Weighted clusters for the spin-1/2 Heisenberg model on the pendant-spin rutile net, J = (0.2, 0.4, 0.5, 1)

Spins 1/2 sit on the infinite rutile net with one extra site hanging from every site. Its 3D cell has twelve sites (A1, A2, B1 to B4, C1, C2, D1 to D4), and B1(1,−1,0) is B1 shifted by (1,−1,0) cells. Each cell's 18 bonds form four symmetry classes:
class 1, J₁ = 0.2: A1–B3, A1–B4, A2–B1(1,−1,0), A2–B2 (making three-site paths)
class 2, J₂ = 0.4: A1–B1, A1–B1(0,0,−1), A1–B2, A1–B2(0,0,−1), A2–B3(0,−1,0), A2–B3(0,−1,1), A2–B4(1,0,0), A2–B4(1,0,1) (making one-dimensional strands)
class 3, J₃ = 0.5: A1–C1, A2–C2 (to the pendant sites, making dimers)
class 4, J₄ = 1: B1–D1, B2–D2, B3–D3, B4–D4 (to the pendant sites, making dimers)
H = Σ J Sᵢ·Sⱼ counts each bond once, with ħ = 1. Bound the ground-state energy per site, e.

Bounds are rounded outwards (lower ones down, upper ones up). Gaps and percentages come from the printed numbers.

Let c₁, c₂, c₃, c₄ be the means of ⟨S·S⟩ over each class. Then e = (1/15)c₁ + (4/15)c₂ + (1/12)c₃ + (1/3)c₄. Adding angular momenta shows c₄ ≥ −3/4 on a bond, c₂ + c₃ ≥ −1 on a two-arm star (A1, B1, C1), c₁ + c₄ ≥ −1 on a two-arm star (B1, D1, A2(−1,1,0)) and c₂ + c₄ ≥ −1 on a two-arm star (B1, A1, D1). Multiplying by 1/12, 1/12, 1/15 and 11/60 and summing gives e ≥ −0.3959.

Any state bounds e from above. These repeat a unit along the given cell vectors, perhaps with commuting or disjoint gates on top, so that interval arithmetic can evaluate them on the infinite lattice.
optimized unit | repeated by | e ≤
twelve unentangled spins | (1,0,0) (0,1,0) (0,0,1) | −0.1875 + 10⁻⁶
twelve spins with 18 commuting gates exp(−iθSᶻSᶻ), one a bond, in local axes | (1,0,0) (0,1,0) (0,0,1) | −0.3152
two 12-site clusters | (1,0,0) (0,1,1) (0,1,−1) | −0.3237
two 12-site clusters joined by two 4-site gates | (1,0,0) (0,1,1) (0,1,−1) | −0.3239

For Anderson's cluster bound, spread one cell's total couplings, 0.8 for c₁, 3.2 for c₂, 1 for c₃ and 4 for c₄, over the matching terms in a cluster, to make an operator W. Averaged over its symmetry copies, ⟨W⟩ = 12e in the ground state, so e ≥ λ/12 for its lowest eigenvalue λ. The weights can be tuned, and other terms added with weights that cancel over equivalent places, since neither changes that average. These are five of 38 clusters tried with tuned weights, each the best trade-off of bound and simplicity in its size range, except IV, picked as a weaker contrast:
I, B1 with its four neighbours and three further sites: B1, A2(−1,1,0), D1, A1, A1(0,0,1), B2, C1, C1(0,0,1)
II, a class-2 square with six of its 14 neighbours: A1, B1, A1(0,0,1), B2, D1, D2, C1, C1(0,0,1), A2, A2(−1,1,0)
III, D1 with its one neighbour and eleven further sites: D1, B1, A2(−1,1,0), A1, A1(0,0,1), B2, C2(−1,1,0), C1, C1(0,0,1), B1(0,0,1), B1(0,0,−1), B2(0,0,1), B2(0,0,−1)
IV, A1 with six of its seven neighbours and six further sites: A1, B3, B4, B1, B2, B1(0,0,−1), B2(0,0,−1), A1(0,0,1), A1(0,0,−1), D3, D4, C1(0,0,1), C1(0,0,−1)
V, D1 with its one neighbour and twelve further sites: D1, B1, A2(−1,1,0), A1, A1(0,0,1), B2, C2(−1,1,0), B2(−1,1,0), C1, C1(0,0,1), B1(0,0,1), B1(0,0,−1), B2(0,0,1), B2(0,0,−1)

The table has certified lower bounds on e, with the number of free weights in brackets. The gap is from a row's best bound to the best trial state's energy, relative to that energy's magnitude, 0.3239.
cluster | sites | bonds by class | equal weights | tuned weights | added pair terms | added four-site terms | gap | seconds
I | 8 | 1+4+2+1 | −0.3631 | −0.3378 (1) | −0.3378 (2) | −0.3377 (10) | 4.3% | 0.2
II | 10 | 2+4+2+2 | −0.3353 | none free | none free | none free | 3.5% | 0.1
III | 13 | 1+8+3+1 | −0.3697 | −0.3344 (4) | −0.3327 (13) | not run | 2.7% | 2
IV | 13 | 2+8+2+2 | −0.3900 | −0.3900 (1) | none free | none free | 20% | 0.8
V | 14 | 2+8+3+1 | −0.3778 | −0.3344 (5) | −0.3327 (15) | not run | 2.7% | 4
On III, tuned weights close 77% of the gap from −0.3697 and added pair terms 3.7%. The 10 sites of II beat the 13 of IV by 0.0547.

Number the sites of II from 1 to 10. Equal weights put 0.4 for c₁ on 2–10, 4–9; 0.8 for c₂ on 1–2, 1–4, 2–3, 3–4; 0.5 for c₃ on 1–7, 3–8; 2 for c₄ on 2–5, 4–6. For total Sᶻ = 0, 1, 2, 3, 4, W's lowest levels are −4.0232, −4.0232, −3.6642, −3.2263, −0.6443, and no other sector goes below the least of them. Interval Cholesky factorization proves W ≥ −4.0232, so e ≥ −0.3353.

The best lower bound is the table's entry for III with added pair terms, whose certificate isn't printed. So −0.3327 ≤ e ≤ −0.3239, which is 0.1364 to 0.1452 below the unentangled state's −0.1875. Quantum Monte Carlo on 1152 sites at temperature 1/40 gives an uncertified −0.3292 ± 0.0001, 40% of the way from the lower bound to the upper.
uncertified mean | optimum of cluster III | best trial state | difference × coefficient in e
c₁ | −0.1177 | 0.0000 | 0.0078
c₂ | −0.1441 | −0.0910 | 0.0142
c₃ | −0.6492 | −0.6981 | −0.0041
c₄ | −0.6970 | −0.7245 | −0.0092
The last column adds up to 0.0087, which differs from cluster III's gap of 0.0088 owing to rounding.

Retuning cluster III, without added terms, at other values of J₂ gives these bounds, beside its uncertified means:
J₂ | e ≥ | c₁ | c₂ | c₃ | c₄
−0.2 | −0.3190 | −0.09 | 0.06 | −0.73 | −0.73
0 | −0.3147 | −0.07 | 0.00 | −0.74 | −0.74
0.2 | −0.3196 | −0.09 | −0.07 | −0.73 | −0.73
0.6 | −0.3613 | −0.15 | −0.24 | −0.54 | −0.63
0.8 | −0.3973 | −0.17 | −0.29 | −0.43 | −0.58
1.2 | −0.4823 | −0.19 | −0.34 | −0.31 | −0.53
Used as a trial state at another J₂, the original ground state has energy e + ((2/3)c₂)(J₂ − 0.4), which can't be below that row's bound. Since e ≤ −0.3239, J₂ = 0.8 gives c₂ ≥ (−0.3973 + 0.3239)/(4/15) ≥ −0.276 and J₂ = 0 gives c₂ ≤ (−0.3147 + 0.3239)/(−4/15) ≤ −0.034.